Eleven strictly correlated electrons in a three-dimensional harmonic dot

In continuous three-dimensional space, eleven electrons have the angle-averaged density ρ of oscillator orbitals of unit length, with four internal states. By radial nodes and angular momentum, the occupations are 4 in (0, 0) and 7 in (0, 1). Pairs at distance d repel with w = 1/d. V is the least mean repulsion of any plan, a joint distribution of the 11 positions with density ρ.

Bounds on V are rounded outwards (lower ones down, upper ones up), and percentages come from the printed numbers unless stated otherwise.

A first bound uses only ∫r²ρ = 4·1.5 + 7·2.5 = 23.5. As Σ_{i<j} d² = 11Σ|r_i|² − |Σr_i|², the mean d² of the 55 pairs is at most (1/5)·23.5 = 4.7, and since w is falling and convex in d², V is at least 55 times w at that d²: V ≥ 25.3.

Upper bounds. The mean number N(r) within r is 1, 2, … at r = 0.694, 0.886, 1.03, 1.16, 1.28, 1.40, 1.53, 1.67, 1.84, 2.08. Cut ρ into 2200 thin shells of equal weight, deal them into 200 equally likely configurations, optimize each one's angles and rotate it at random. Placing electrons at N(r) = t, 1 + t, 2 + t, … for 0 < t < 1 gives V ≤ 29.547, the zigzag t, 2 − t, 2 + t, 4 − t, 4 + t, … gives 29.497, and annealing the deal gives 29.486 (7 s).

Lower bounds. Suppose w ≥ g = u(r) + u(r′) + Σ_{l≤L} K_l(r, r′) P_l(cos θ) at all radii and mutual angles θ, where each kernel K_l is positive semidefinite. Summed over all pairs and self-pairs, its term is a sum of squared multipole moments, which average at least those of ρ (zero for l > 0). So V ≥ 10∫ρu + ½∬ρρK₀ − ½Σ∫ρK_l(r, r). A semidefinite program finds g in 20 radial splines, and interval arithmetic checks it everywhere, lowering it slightly where needed. Gaps to the best plan are relative to its repulsion:
L | unknowns | V ≥ | gap | time | g at r = r′ = 1.3
0 | 210 | 21.564 | 27% | 5 s | 0.385
1 | 420 | 27.958 | 5.2% | 9 s | 0.543 + 0.238 cos θ
2 | 630 | 29.115 | 1.3% | 10 s | 0.590 + 0.304 cos θ + 0.098 P₂
3 | 840 | 29.449 | 0.13% | 12 s | 0.621 + 0.359 cos θ + 0.163 P₂ + 0.049 P₃
4 | 1050 | 29.453 | 0.11% | 13 s | 0.624 + 0.366 cos θ + 0.172 P₂ + 0.056 P₃ + 0.005 P₄

So 29.453 ≤ V ≤ 29.486. What follows is uncertified. In the best plan, multipole fluctuations account for 2% of the unrounded gap (l = 0), 4% (l = 1), 4% (l = 2), 5% (l = 3) and 5% (l = 4). The rest is any other l, w − g on the plan's pairs, and discretization.

The bound's derivative approximates the Kantorovich potential v = δV/δρ; a trap −v would balance the repulsion. The last three columns are averages over the best plan, for an electron at r and for the count within r:
r | N(r) | ρ | v − v(2.5) | r² × outward force | distance to nearest neighbour | count's variance
0.4 | 0.19 | 0.73 | 3.92 | 0.19 | 1.2 | 0.16
0.58 | 0.59 | 0.71 | 3.67 | 0.54 | 1.2 | 0.24
0.83 | 1.67 | 0.65 | 3.21 | 1.44 | 1.2 | 0.25
1 | 2.77 | 0.57 | 2.85 | 2.25 | 1.2 | 0.38
1.1 | 3.52 | 0.52 | 2.62 | 2.78 | 1.2 | 0.34
1.3 | 5.16 | 0.39 | 2.16 | 3.84 | 1.3 | 0.56
1.4 | 5.99 | 0.33 | 1.94 | 4.38 | 1.3 | 0.48
1.5 | 6.79 | 0.27 | 1.72 | 4.87 | 1.4 | 1.19
1.7 | 8.21 | 0.17 | 1.30 | 5.74 | 1.5 | 1.04
1.9 | 9.31 | 0.10 | 0.921 | 6.52 | 1.5 | 0.23
2.2 | 10.32 | 0.038 | 0.421 | 7.40 | 1.7 | 0.37
2.5 | 10.78 | 0.011 | 0 | 8.04 | 1.9 | 0.17

How closely the rounded series for g follow w at r = r′ = 1.3:
θ | w | L = 1 | L = 2 | L = 4
15° | 2.947 | 0.773 | 0.972 | 1.181
30° | 1.486 | 0.749 | 0.915 | 1.067
45° | 1.005 | 0.711 | 0.829 | 0.914
60° | 0.769 | 0.662 | 0.730 | 0.760
75° | 0.632 | 0.605 | 0.630 | 0.631
90° | 0.544 | 0.543 | 0.541 | 0.540
105° | 0.485 | 0.481 | 0.472 | 0.481
120° | 0.444 | 0.424 | 0.426 | 0.443
150° | 0.398 | 0.337 | 0.388 | 0.396
180° | 0.385 | 0.305 | 0.384 | 0.379

Each program's dual is a relaxed pair distribution. In any plan 11 + 2⟨Σ_{i<j} P_l(cos θ)⟩ is a mean square, but these distributions need to keep it nonnegative only for l ≤ L:
l | L = 1 | L = 2 | L = 4 | plan
1 | 0.3 | 0.1 | 0.02 | 0.05
2 | −40 | 1.2 | 1.4 | 1.5
3 | 26 | −30 | 0.9 | 0.8
4 | 44 | 53 | 1.0 | 2.0
5 | −6 | 1.0 | 33 | 35
6 | −10 | 28 | 13 | 12

Some of the plan's configurations, as radii and angles from the outermost, with their repulsion before rounding:
2.7 at 0°, 1.6 at 140°, 1.5 at 93°, 1.5 at 93°, 1.5 at 84°, 1.4 at 130°, 1.4 at 130°, 1.1 at 56°, 0.99 at 50°, 0.99 at 49°, 0.32 at 164°: repulsion 29.6
2.3 at 0°, 1.9 at 150°, 1.7 at 78°, 1.6 at 95°, 1.6 at 93°, 1.3 at 127°, 1.2 at 128°, 1.2 at 60°, 0.88 at 51°, 0.87 at 50°, 0.46 at 142°: repulsion 29.5
2.0 at 0°, 2.0 at 140°, 1.9 at 139°, 1.7 at 75°, 1.4 at 72°, 1.4 at 74°, 1.2 at 82°, 1.1 at 83°, 0.91 at 136°, 0.77 at 133°, 0.55 at 9°: repulsion 29.6
2.4 at 0°, 2.0 at 159°, 1.7 at 114°, 1.7 at 75°, 1.5 at 83°, 1.3 at 63°, 1.2 at 110°, 1.0 at 132°, 0.98 at 62°, 0.76 at 33°, 0.61 at 133°: repulsion 29.3
2.3 at 0°, 2.1 at 157°, 1.8 at 118°, 1.7 at 76°, 1.5 at 80°, 1.3 at 64°, 1.2 at 106°, 1.0 at 134°, 1.0 at 66°, 0.71 at 30°, 0.67 at 134°: repulsion 29.3